Weighted clusters for the spin-1/2 ring-exchange model on the diamond-decorated square lattice, J = (1, 1), K = 0.1

Spins 1/2 sit on the infinite square lattice with every bond replaced by a bonded pair of sites, each joined to both its ends. Its 2D cell has five sites (A, B1 to B4), and B1(0,−1) is B1 shifted by (0,−1) cells. Each cell's ten bonds form two symmetry classes:
class 1, J₁ = 1: A–B1, A–B1(0,−1), A–B2, A–B2(0,−1), A–B3, A–B3(1,0), A–B4, A–B4(1,0) (making a connected net)
class 2, J₂ = 1: B1–B2, B3–B4 (making dimers)
H = Σ J Sᵢ·Sⱼ + K Σ R counts each bond once, with K = 0.1 and ħ = 1. Each cell has a term R on the rings A–B1–A(0,1)–B2 and A–B3(1,0)–A(1,0)–B4(1,0). It is the cyclic permutation of the four spins plus its inverse. Bound the ground-state energy per site, e.

Bounds are rounded outwards (lower ones down, upper ones up), and a tiny safety margin can shift even round values. Gaps and percentages come from the printed numbers.

Let c₁, c₂ be the means of ⟨S·S⟩ over each class and r that of ⟨R⟩ over the rings. Then e = 1.6 c₁ + 0.4 c₂ + 0.04 r. One bond has S·S = −3/4, 1/4 at total spin 0, 1, with levels −0.75, 0.25. R lies between −2 and 2. Term by term, e ≥ −2 × 0.75 − (2/5) × 0.2 = −1.5800.

Any state bounds e from above. These repeat a unit along the given cell vectors, perhaps with commuting or disjoint gates on top, so that interval arithmetic can evaluate them on the infinite lattice.
optimized unit | repeated by | e ≤
five unentangled spins | (1,0) (0,1) | −0.3 + 10⁻⁶
one 10-site cluster | (1,0) (0,2) | −0.3949
one 10-site cluster joined by two 4-site gates | (1,0) (0,2) | −0.3949

For Anderson's cluster bound, spread one cell's total couplings, 8 for c₁, 2 for c₂ and 0.2 for r, over the matching terms in a cluster, to make an operator W. Averaged over its symmetry copies, ⟨W⟩ = 5e in the ground state, so e ≥ λ/5 for its lowest eigenvalue λ. The weights can be tuned, and other terms added with weights that cancel over equivalent places, since neither changes that average. These are six of 40 clusters tried with tuned weights, each the best trade-off of bound and simplicity in its size range, except IV, picked as a weaker contrast:
I, a triangle with three of its seven neighbours: A, B1, B2, A(0,1), B1(0,−1), B2(0,−1)
II, a triangle with five of its seven neighbours: A, B1, B2, A(0,1), B3, B4, B3(1,0), B4(1,0)
III, a triangle with its seven neighbours and one further site: A, B1, B2, A(0,1), B1(0,−1), B2(0,−1), A(0,−1), B3, B4, B3(1,0), B4(1,0)
IV, a class-1 octagon with four of its 20 neighbours: A, B1, A(0,1), B3(0,1), A(−1,1), B1(−1,0), A(−1,0), B3, B2, B4, B2(−1,0), B4(0,1)
V, A with its eight neighbours and four further sites: A, B1, B2, B3, B4, B1(0,−1), B2(0,−1), B3(1,0), B4(1,0), A(1,0), A(−1,0), A(0,1), A(0,−1)
VI, a triangle with its seven neighbours and six further sites: A, B1, B2, A(0,1), B1(0,−1), B2(0,−1), A(0,−1), B1(0,1), B2(0,1), A(0,2), B3, B4, B3(1,0), B4(1,0), A(1,0), A(−1,0)

The table has certified lower bounds on e, with the number of free weights in brackets. The gap is from a row's best bound to the best trial state's energy, relative to 0.4049, that state's depth below the infinite-temperature energy 0.01.
cluster | sites | bonds by class | equal weights | tuned weights | added pair terms | added four-site terms | gap | seconds
I | 6 | 6+2 | −0.5534 | −0.4925 (3) | none free | −0.4925 (6) | 24% | 0.1
II | 8 | 8+3 | −0.4999 | −0.4412 (3) | none free | −0.4412 (6) | 11% | 0.3
III | 11 | 12+4 | −0.5129 | −0.4126 (3) | −0.4126 (5) | −0.4126 (34) | 4.4% | 0.7
IV | 12 | 16+4 | −0.4713 | none free | none free | none free | 19% | 0.1
V | 13 | 16+4 | −0.4921 | −0.4095 (1) | none free | none free | 3.6% | 0.6
VI | 16 | 20+5 | −0.4929 | −0.4095 (13) | −0.4092 (33) | not run | 3.5% | 35
On VI, tuned weights close 85% of the gap from −0.4929 and added pair terms 0.31%. The 11 sites of III beat the 12 of IV by 0.0587.

Number the sites of V from 1 to 13. Each row's terms share its weight evenly.
for | terms | equal weight | mean in a ground state of that W | tuned weight
c₁ | 1–2, 1–3, 1–4, 1–5, 1–6, 1–7, 1–8, 1–9 | 4 | −0.284 | 7
c₁ | 2–12, 3–12, 4–11, 5–11, 6–13, 7–13, 8–10, 9–10 | 4 | −0.480 | 1
c₂ | 2–3, 4–5, 6–7, 8–9 | 2 | 0.250 | 2
r | 1–2–12–3, 1–8–10–9, 11–4–1–5, 13–6–1–7 | 0.2 | 0.466 | 0.2
Equal weights let c₁ be −0.480 on 2–12 but −0.284 on the equivalent 1–2. Tuning gives these two terms the weights 0.13 and 0.88, and both means become −0.186 in a mixture of the tuned W's lowest states. For total Sᶻ = 1/2, 3/2, 5/2, 7/2, 9/2, W's lowest levels are −2.0473, −2.0473, −2.0094, −1.8438, −1.6768, and no other sector goes below the least of them. With these rounded weights, interval Cholesky factorization proves W ≥ −2.0474, so e ≥ −0.4095.

The best lower bound is the table's entry for VI with added pair terms, whose certificate isn't printed. So −0.4092 ≤ e ≤ −0.3949, which is 0.0949 to 0.1092 below the unentangled state's −0.3. Diagonalizing 20 sites with periods (2,0) (0,2) gives an uncertified −0.4119, which the lower bound rules out for the infinite lattice.
uncertified mean | optimum of cluster VI | best trial state | difference × coefficient in e
c₁ | −0.1863 | −0.1250 | 0.0981
c₂ | −0.2500 | −0.5000 | −0.1000
r | −0.2781 | 0.1250 | 0.0161
The last column adds up to 0.0142, which differs from cluster VI's gap of 0.0143 owing to rounding.

Retuning cluster V, without added terms, at other values of K gives these bounds, beside its uncertified means:
K | e ≥ | c₁ | c₂ | r
−0.5 | −0.4663 | −0.20 | −0.13 | 0.46
−0.3 | −0.4332 | −0.18 | −0.25 | 0.37
−0.1 | −0.4078 | −0.19 | −0.25 | 0.25
0.3 | −0.4550 | −0.08 | −0.50 | −1.04
0.5 | −0.5501 | 0.00 | −0.75 | −1.25
0.9 | −0.7501 | 0.00 | −0.75 | −1.25
Used as a trial state at another K, the original ground state has energy e + (0.4 r)(K − 0.1), which can't be below that row's bound. Since e ≤ −0.3949, K = 0.3 gives r ≥ (−0.4550 + 0.3949)/0.08 ≥ −0.752 and K = −0.1 gives r ≤ (−0.4078 + 0.3949)/(−0.08) ≤ 0.162.